Cutting a C₂₁H₁₅ anion with four hexagons into fragments: lower bounds in the Hubbard model

The neutral parent is C₂₁H₁₅, with the SMILES [CH2]c1cc2ccccc2c2cccc(-c3ccccc3)c12. Its 21 carbons, numbered in that order, have one π orbital each, and the 24 bonds are 1–2–…–20, 2–21, 4–9, 10–21, 14–21 and 15–20. The Hamiltonian is H = −t Σ hᵢⱼ + U Σ nᵢ↑nᵢ↓, where hᵢⱼ = Σσ (c†ᵢσ cⱼσ + h.c.) hops along a bond. Here t = 1 and U = 2, so energies are in units of t.

We bound E₀, the lowest energy of this finite lattice model with 22 π electrons, using interacting pieces of at most six atoms.

Bounds are rounded outwards (lower ones down, upper ones up), unless marked “about”. Gaps and percentages come from the printed numbers.

From above, the best determinant found, which breaks spin symmetry with |n↑ − n↓| up to 0.18, gives −17.046 and a matrix-product state of bond dimension 300 gives E₀ ≤ −18.375, with a hopping energy of −27.3. For a lower bound, put xᵢ = nᵢ − 1 and qᵢ = xᵢ²/2. Since Σxᵢ = 1, the on-site terms equal 2Σqᵢ + 1, and any multiple μ(Σxᵢ − 1) can be subtracted. If H is cut into pieces, E₀ is at least the sum of their lowest eigenvalues, each taken over all electron numbers N and spins S (Anderson's bound).

Start with the stars (an atom and its neighbours). A piece that lies inside a larger one is dropped. Each term is shared equally among those of the 20 pieces that contain it. Here μ = 0.6, which leaves a constant of 1.6. Like pieces share a row.

piece | how many | N, S | energy ≥
−h₁₂ − 0.5(h₂₃ + h₂,₂₁) + 2q₁ + (2/3)(q₂ + q₃) + 0.5q₂₁ − 0.6x₁ − 0.2(x₂ + x₃) − 0.15x₂₁ | 1 | 5, 1/2 | −1.884
−0.5(h₂₃ + h₃₄) + (2/3)(q₂ + q₃) + 0.5q₄ − 0.2(x₂ + x₃) − 0.15x₄ | 7 | 4, 0 | −1.100
−0.5(h₂,₂₁ + h₁₀,₂₁ + h₁₄,₂₁) + (2/3)q₂ + 0.5(q₁₀ + q₁₄ + q₂₁) − 0.2x₂ − 0.15(x₁₀ + x₁₄ + x₂₁) | 4 | 4, 1 | −1.407
−0.5(h₃₄ + h₄₅ + h₄₉) + (2/3)(q₃ + q₅) + 0.5(q₄ + q₉) − 0.2(x₃ + x₅) − 0.15(x₄ + x₉) | 2 | 4, 1 | −1.389
−0.5(h₅₆ + h₆₇) + (2/3)(q₅ + q₆ + q₇) − 0.2(x₅ + x₆ + x₇) | 6 | 4, 0 | −1.079

So E₀ ≥ 1.6 − 1.884 − 7×1.100 − 4×1.407 − 2×1.389 − 6×1.079 = −22.864. The pieces' ground states disagree: ⟨h₂₃⟩ is 0.79 in {1, 2, 3, 21} but 1.38 in {2, 3, 4} (the symmetry-averaged trial state has 0.97), and ⟨q₂⟩ is 0.104 in {2, 10, 14, 21} but 0.263 in {2, 3, 4} (the trial state has 0.200). Moving a little of a term to the piece where it contributes the higher energy raises the sum.

The next table tunes the shares, then adds a free-electron piece that spans the whole graph (its minimum is −Σ|one-electron levels|), and then lets overlapping pieces trade terms Sᵢ·Sⱼ, xᵢxⱼ and longer hops that cancel in the sum. Each entry has its own tuned μ. A linking piece is a bond that those rings miss, with its neighbours if that makes at most six.

pieces | how many | atoms in each | equal | tuned | free piece | trades | gap/hopping energy | seconds
bonds | 24 | 2 | −36.09 | −35.87 | −24.39 | −24.39 | 22% | 6.0
stars | 20 | 3–4 | −22.59 | −21.14 | −20.95 | −20.63 | 8.3% | 9.8
connected triples | 34 | 3 | −25.00 | −24.03 | −21.83 | −21.52 | 12% | 17
hexagons with linking pieces | 6 | 4–6 | −21.53 | −20.83 | −20.04 | −19.76 | 5.1% | 31
connected sets of four | 56 | 4 | −25.44 | −20.75 | −20.59 | −19.85 | 5.4% | 120
bonds with all their neighbours | 23 | 4–6 | −22.77 | −20.53 | −20.39 | −19.30 | 3.4% | 100

For the bonds with all their neighbours, the three steps remove 51%, 3% and 25% of the equal shares' gap. Without the free piece, the tuned bonds do worse than simply dropping U, which gives about −28.66.

Here is a whole certificate on the hexagons with linking pieces, with the shares from the column “free piece” rounded. Here μ = 0.6, which leaves a constant of 1.6. A piece's slack is its mean in the trial state less its bound.

piece | copies | N, S | energy ≥ | slack
−0.8h₁₂ − 0.55(h₂₃ + h₂,₂₁) + 2q₁ + 1.85q₂ + 0.5q₃ + 0.3q₂₁ − 0.6x₁ − 0.4x₂ − 0.15x₃ − 0.1x₂₁ | 1 | 5, 1/2 | −1.503 | 0.127
−0.2h₂₃ − 0.05(h₂,₂₁ + h₁₀,₂₁) − 0.35h₃₄ − 0.15h₄₉ − 0.1h₉,₁₀ + 0.15q₂ + 1.5q₃ + 0.8q₄ + 0.45q₉ + 0.35q₁₀ + 0.25q₂₁ − 0.1(x₂ + x₉ + x₁₀ + x₂₁) − 0.45x₃ − 0.2x₄ | 1 | 7, 1/2 | −0.635 | 0.277
−0.55(h₄₅ + h₈₉) − 0.25h₄₉ − (h₅₆ + h₆₇) − 0.85h₇₈ + 1.2q₄ + 2(q₅ + q₆ + q₇ + q₈) + 1.55q₉ − 0.35x₄ − 0.6(x₅ + x₆ + x₇) − 0.55x₈ − 0.45x₉ | 1 | 6, 0 | −3.433 | 0.241
−0.5h₁₀,₁₁ − 0.3h₁₀,₂₁ − 0.9h₁₁,₁₂ − 0.95h₁₂,₁₃ − 0.45h₁₃,₁₄ − 0.25h₁₄,₂₁ + 1.65q₁₀ + 2(q₁₁ + q₁₂) + 1.9q₁₃ + 0.55q₁₄ + 1.1q₂₁ − 0.45x₁₀ − 0.55(x₁₁ + x₁₂) − 0.5x₁₃ − 0.4x₁₄ − 0.3x₂₁ | 1 | 7, 1/2 | −2.656 | 0.285
−0.3(h₁₃,₁₄ + h₁₄,₂₁) − 0.65h₁₄,₁₅ − 0.4(h₁₅,₁₆ + h₁₅,₂₀) + 0.1q₁₃ + 1.45q₁₄ + 1.5q₁₅ + 0.05(q₁₆ + q₂₀) + 0.35q₂₁ − 0.05(x₁₃ + x₂₁) − 0.15x₁₄ − 0.1x₁₅ | 1 | 6, 0 | −1.651 | 0.221
−0.45(h₁₅,₁₆ + h₁₅,₂₀) − 0.95(h₁₆,₁₇ + h₁₉,₂₀) − (h₁₇,₁₈ + h₁₈,₁₉) + 0.5q₁₅ + 1.95(q₁₆ + q₂₀) + 2(q₁₇ + q₁₈ + q₁₉) − 0.5x₁₅ − 0.6(x₁₆ + x₁₇ + x₁₈ + x₁₉ + x₂₀) | 1 | 7, 1/2 | −4.222 | 0.107
−0.2h₁₂ − 0.25(h₂₃ + h₁₃,₁₄) − 0.4h₂,₂₁ − 0.65(h₃₄ + h₁₀,₂₁) − 0.45(h₄₅ + h₈₉ + h₁₄,₂₁) − 0.6h₄₉ − 0.15(h₇₈ + h₁₅,₁₆ + h₁₅,₂₀) − 0.9h₉,₁₀ − 0.5h₁₀,₁₁ − 0.1h₁₁,₁₂ − 0.05(h₁₂,₁₃ + h₁₆,₁₇ + h₁₉,₂₀) − 0.35h₁₄,₁₅ − 0.1x₂ − 0.05(x₄ + x₈ + x₉ + x₁₀ + x₁₁ + x₁₂ + x₁₃ + x₁₄ + x₂₁) | 1 | free | −7.622 | 0.489

So E₀ ≥ 1.6 − 1.503 − 0.635 − 3.433 − 2.656 − 1.651 − 4.222 − 7.622 = −20.122. The slacks add up to 1.747, which is this certificate's gap, and 28% of that lies in the free piece. The best entry in the table of all the cuts gives −19.30 ≤ E₀ ≤ −18.375.